A sum of squares for a Heisenberg magnet on an open chain of seven sites

Site i has spin sᵢ and spin vector Sᵢ (ħ = 1). Enclose the lowest eigenvalue E₀ of
  (a) H = S₁·S₂ + 4S₂·S₃ + S₃·S₄ + S₄·S₅ + 4S₅·S₆ + S₆·S₇, with all spins 1/2
  (b) H = 2S₁·S₂ + S₂·S₃ + 3S₃·S₄ + 3S₄·S₅ + S₅·S₆ + S₆·S₇, with all spins 1/2

Bounds are rounded outwards (lower ones down, upper ones up). Percentages come from the rounded numbers as printed.

(a) The aim is to write the energy as a constant plus squares A†A, whose means cannot be negative. Write [i j] for 4Sᵢ·Sⱼ. For spins ½, [i j]² = 3 − 2[i j] and [i j][j k] + [j k][i j] = 2[i k]. H is unchanged by the site permutation (1 7)(2 6)(3 5). Average the ground state over the group that this generates, and write ≃ between operators that then have equal means. Let K = 4H ≃ 2[1 2] + 8[2 3] + 2[3 4], and take
  A₁ = 3[4 5] + 4[4 6]
    A₁² = 75 − 18[4 5] + 24[5 6] − 32[4 6] ≃ 75 − 18[3 4] + 24[2 3] − 32[2 4]
  A₂ = 7 + 2[5 6] + [6 7]
    A₂² = 64 + 20[5 6] + 12[6 7] + 4[5 7] ≃ 64 + 20[2 3] + 12[1 2] + 4[1 3]
  A₃ = 6 + 2[2 3] + [3 4]
    A₃² = 51 + 16[2 3] + 10[3 4] + 4[2 4]
Let W = A₁² + 6A₂² + 9A₃², and compare it with the energy term by term:
operator | coefficient in W | in 36K
[1 2] | 6·12 = 72 | 72
[2 3] | 24 + 6·20 + 9·16 = 288 | 288
[3 4] | −18 + 9·10 = 72 | 72
[2 4] | −32 + 9·4 = 4 | 0
[1 3] | 6·4 = 24 | 0
1 | 75 + 6·64 + 9·51 = 918 | 0
So 36K ≃ W − 918 − 4[2 4] − 24[1 3]. As ⟨W⟩ ≥ 0 and each bracket is −3 or 1, 4E₀ ≥ (−918 − 4 − 24)/36 = −473/18 ≥ −26.2778.

For an upper bound, take 3a − b, where a = (1,4)(2,3)(5,6), b = (1,2)(3,4)(5,6) are products of singlets (↑↓ − ↓↑)/√2, with the free spin up. Between two of them, Sᵢ·Sⱼ is −3/4 or 3/4 times the overlap if their bonds link i to j in an odd or even number of steps, and otherwise 0. So
  ⟨a|H|a⟩ = (3/4)(−4 − 4) = −6
  ⟨a|b⟩ = −1/2, ⟨a|H|b⟩ = (−3/8)(−1 − 4 − 1 − 4) = 15/4
  ⟨b|H|b⟩ = (3/4)(−1 − 1 − 4) = −9/2
and ⟨H⟩ = [9·(−6) − 6·(15/4) − 9/2]/[9 − 6·(−1/2) + 1] = −81/13 ≤ −6.2307.

Hence −6.5695 ≤ E₀ ≤ −6.2307, a gap of 5.4% of the trial energy's depth below the spectrum's mean (at 0). Numerically (uncertified) E₀ ≈ −6.3744, so the lower bound has 58% of the slack.

(b) Let K = 4H = 2[1 2] + [2 3] + 3[3 4] + 3[4 5] + [5 6] + [6 7], and take
  A₁ = 4 + [5 6] + [6 7]
    A₁² = 22 + 6[5 6] + 6[6 7] + 2[5 7]
  A₂ = 7 + 2[1 2] + [2 3]
    A₂² = 64 + 20[1 2] + 12[2 3] + 4[1 3]
  A₃ = 4 + [3 4] + [4 5]
    A₃² = 22 + 6[3 4] + 6[4 5] + 2[3 5]
Let W = 2A₁² + A₂² + 6A₃²:
operator | in W | in 12K
[1 2] | 20 | 24
[2 3] | 12 | 12
[3 4] | 6·6 = 36 | 36
[4 5] | 6·6 = 36 | 36
[5 6] | 2·6 = 12 | 12
[6 7] | 2·6 = 12 | 12
[5 7] | 2·2 = 4 | 0
[1 3] | 4 | 0
[3 5] | 6·2 = 12 | 0
1 | 2·22 + 64 + 6·22 = 240 | 0
So 12K = W − 240 + 4[1 2] − 4[5 7] − 4[1 3] − 12[3 5]. Thus 4E₀ ≥ (−240 − 12 − 4 − 4 − 12)/12 = −68/3 ≥ −22.6667.

For an upper bound, take 2a + 4b − 3c, where a = (1,2)(3,4)(5,6), b = (1,2)(4,5)(6,7), c = (1,2)(3,4)(6,7). So
  ⟨a|H|a⟩ = (3/4)(−2 − 3 − 1) = −9/2
  ⟨a|b⟩ = 1/4, ⟨a|H|b⟩ = (3/16)(−2 − 3 − 3 − 1 − 1) = −15/8
  ⟨a|c⟩ = −1/2, ⟨a|H|c⟩ = (−3/8)(−2 − 3 − 1 − 1) = 21/8
  ⟨b|H|b⟩ = (3/4)(−2 − 3 − 1) = −9/2
  ⟨b|c⟩ = −1/2, ⟨b|H|c⟩ = (−3/8)(−2 − 3 − 3 − 1) = 27/8
  ⟨c|H|c⟩ = (3/4)(−2 − 3 − 1) = −9/2
and ⟨H⟩ = [4·(−9/2) + 16·(−15/8) − 12·(21/8) + 16·(−9/2) − 24·(27/8) + 9·(−9/2)]/[4 + 16·(1/4) − 12·(−1/2) + 16 − 24·(−1/2) + 9] = −91/17 ≤ −5.3529.

Hence −5.6667 ≤ E₀ ≤ −5.3529, a gap of 5.9% of the trial energy's depth below the spectrum's mean (at 0). Numerically E₀ ≈ −5.4578, so the lower bound has 67% of the slack.